13 + 8 unequal charges on the sphere S² with the logarithmic repulsion −ln r

21 classical particles lie on the unit sphere in ℝ³: 13 of kind A with charge q = 1 and 8 of kind B with charge q = 3. A pair at chord distance r has the energy qq′ times −ln r. Enclose the lowest total energy E₀.

Bounds are rounded outwards (lower ones down, upper ones up). Unless stated otherwise, gaps come from the printed bounds.

With t = x·y = 1 − r²/2, two unit charges have f(t) = −½ ln(2 − 2t). The zonal polynomials of S² are P₁ = t, P₂ = (3t² − 1)/2, P₃ = (5t³ − 3t)/2, P₄ = (35t⁴ − 30t² + 3)/8, … By the addition theorem, Σ_ij z_i z_j P_k(t_ij) ≥ 0 for any weights z.

First take z = q. Then any h = Σ c_k P_k ≤ f with c₁, c₂, … ≥ 0 gives E₀ ≥ [1369c₀ − 85h(1)]/2, as Σq = 37 and Σq² = 85. That is the Delsarte–Yudin problem for M = 1369/85 ≈ 16.106 equal particles. If their low multipoles vanished, a particle's partners would have Σ t^j = M⟨t^j⟩ − 1, with the uniform average ⟨t^j⟩, that is −1, 4.3686, −1, 2.2212, −1, 1.3008, … The best h of degree m touches f at the nodes t of their Gauss or Radau rule, with weights w, and proves 42.5 Σ w f. The table uses the unrounded t and w.
m | t (w) | f(t) | lower bound
1 | −0.066 (15.11) | −0.3786 | −243.1
2 | −1 (3.72), 0.239 (11.39) | −0.6931, −0.2101 | −211.3
3 | −0.617 (7.32), 0.451 (7.79) | −0.5867, −0.04644 | −197.92
4 | −1 (1.57), −0.373 (7.35), 0.536 (6.18) | −0.6931, −0.5052, 0.03714 | −194.32
5 | −0.822 (3.57), −0.178 (6.26), 0.578 (5.28) | −0.6465, −0.4284, 0.08422 | −193.18
6 | −1 (0.1), −0.811 (3.54), −0.173 (6.21), 0.578 (5.26) | −0.6931, −0.6436, −0.4265, 0.08493 | −193.17

A single h touches f at the same t for all pairs, whatever their charges. Instead give pairs of the kinds a and b their own h_ab = c_ab + Σ G_k[a, b] P_k ≤ f. If the matrices G_k are positive semidefinite, each multipole term T_k = ½ Σ_ij q_i q_j G_k[a_i, a_j] P_k(t_ij) is nonnegative, and E is a constant plus Σ_pairs qq′(f − h_ab) + Σ T_k. A certificate of degree 4, checked in interval arithmetic, is
h_AA = −0.23005 + 0.6704 P₁ + 0.2932 P₂ + 0.1459 P₃ + 0.06 P₄
h_AB = −0.23355 + 0.6446 P₁ + 0.2602 P₂ + 0.1085 P₃ + 0.0333 P₄
h_BB = −0.24105 + 0.6198 P₁ + 0.231 P₂ + 0.0818 P₃ + 0.0185 P₄
The G_k pass an exact positivity test, with determinants 4.8×10⁻⁶, 2.5×10⁻⁵, 0.00016, 1.1×10⁻⁶. The constant is qq′c_ab for each pair, less ½q² Σ_k G_k[a, a] for each particle:
E₀ ≥ 78 × (−0.23005) + 312 × (−0.23355) + 252 × (−0.24105) − 6.5 × 1.1695 − 36 × 0.9511 = −193.39745.

Semidefinite programs give the best certificates. The middle columns are the dual optimum's nearest shell with at least 0.05 partners, as t (partners), and are uncertified.
degree | A around A | A around B | B around B | lower bound | seconds
1 | 0.009 (12) | −0.049 (13) | −0.111 (7) | −242.9 | 0.05
2 | 0.345 (9.83) | 0.262 (9.31) | 0.171 (5.49) | −210.9 | 0.06
4 | 0.69 (6.18) | 0.56 (4.23) | 0.42 (3.65) | −193.36 | 0.1
6 | 0.797 (3.51) | 0.614 (3.94) | 0.423 (3.33) | −191.435 | 0.2
8 | 0.81 (2.34) | 0.642 (4.3) | 0.433 (2.64) | −191.100 | 0.2
13 | 0.811 (2.31) | 0.649 (4.06) | 0.451 (2.43) | −191.0099 | 0.4
22 | 0.811 (2.13) | 0.649 (4.27) | 0.451 (2.27) | −191.0090 | 0.9

The best of 800 numerical descents (point group C2) has its nearest pairs in these ranges (up to four in a row).
pairs | t (partners) | energy of all such pairs
A around A | 0.84 to 0.77 (2.46), 0.7 (0.15), 0.49 to 0.37 (1.38), 0.3 to 0.29 (0.62) | −19.1871
A around B | 0.68 to 0.57 (3.75), 0.24 to 0.18 (1.25), 0.12 to 0.09 (1.25), 0.02 (0.25) | −83.0206
B around B | 0.47 to 0.46 (2.5), 0.08 (0.25), −0.002 (0.5), −0.07 to −0.12 (0.75) | −88.7302
So −191.0090 ≤ E₀ ≤ −190.9379. Relative to the correlation energy (the 66.94 saved over random positions), the gap is 3.3% with a single h of degree 6, and with matrices 78% at degree 1, 30% at 2, 3.6% at 4, 0.74% at 6, 0.24% at 8, 0.11% at 13 and 0.11% at 22.

From unrounded values, the last gap comes from f − h on AB pairs (21%), T₁₀ (18%), T₇ (14%), T₉ (13%) and other terms, each no larger (34% in all). In the degree-22 certificate, the top eigenvectors of G₁, G₂, …, times the charges, weight a B 2.83, 2.51, 2.05, 1.46, 0.8, 0.09, −0.64 times as much as an A, against the charge ratio 3.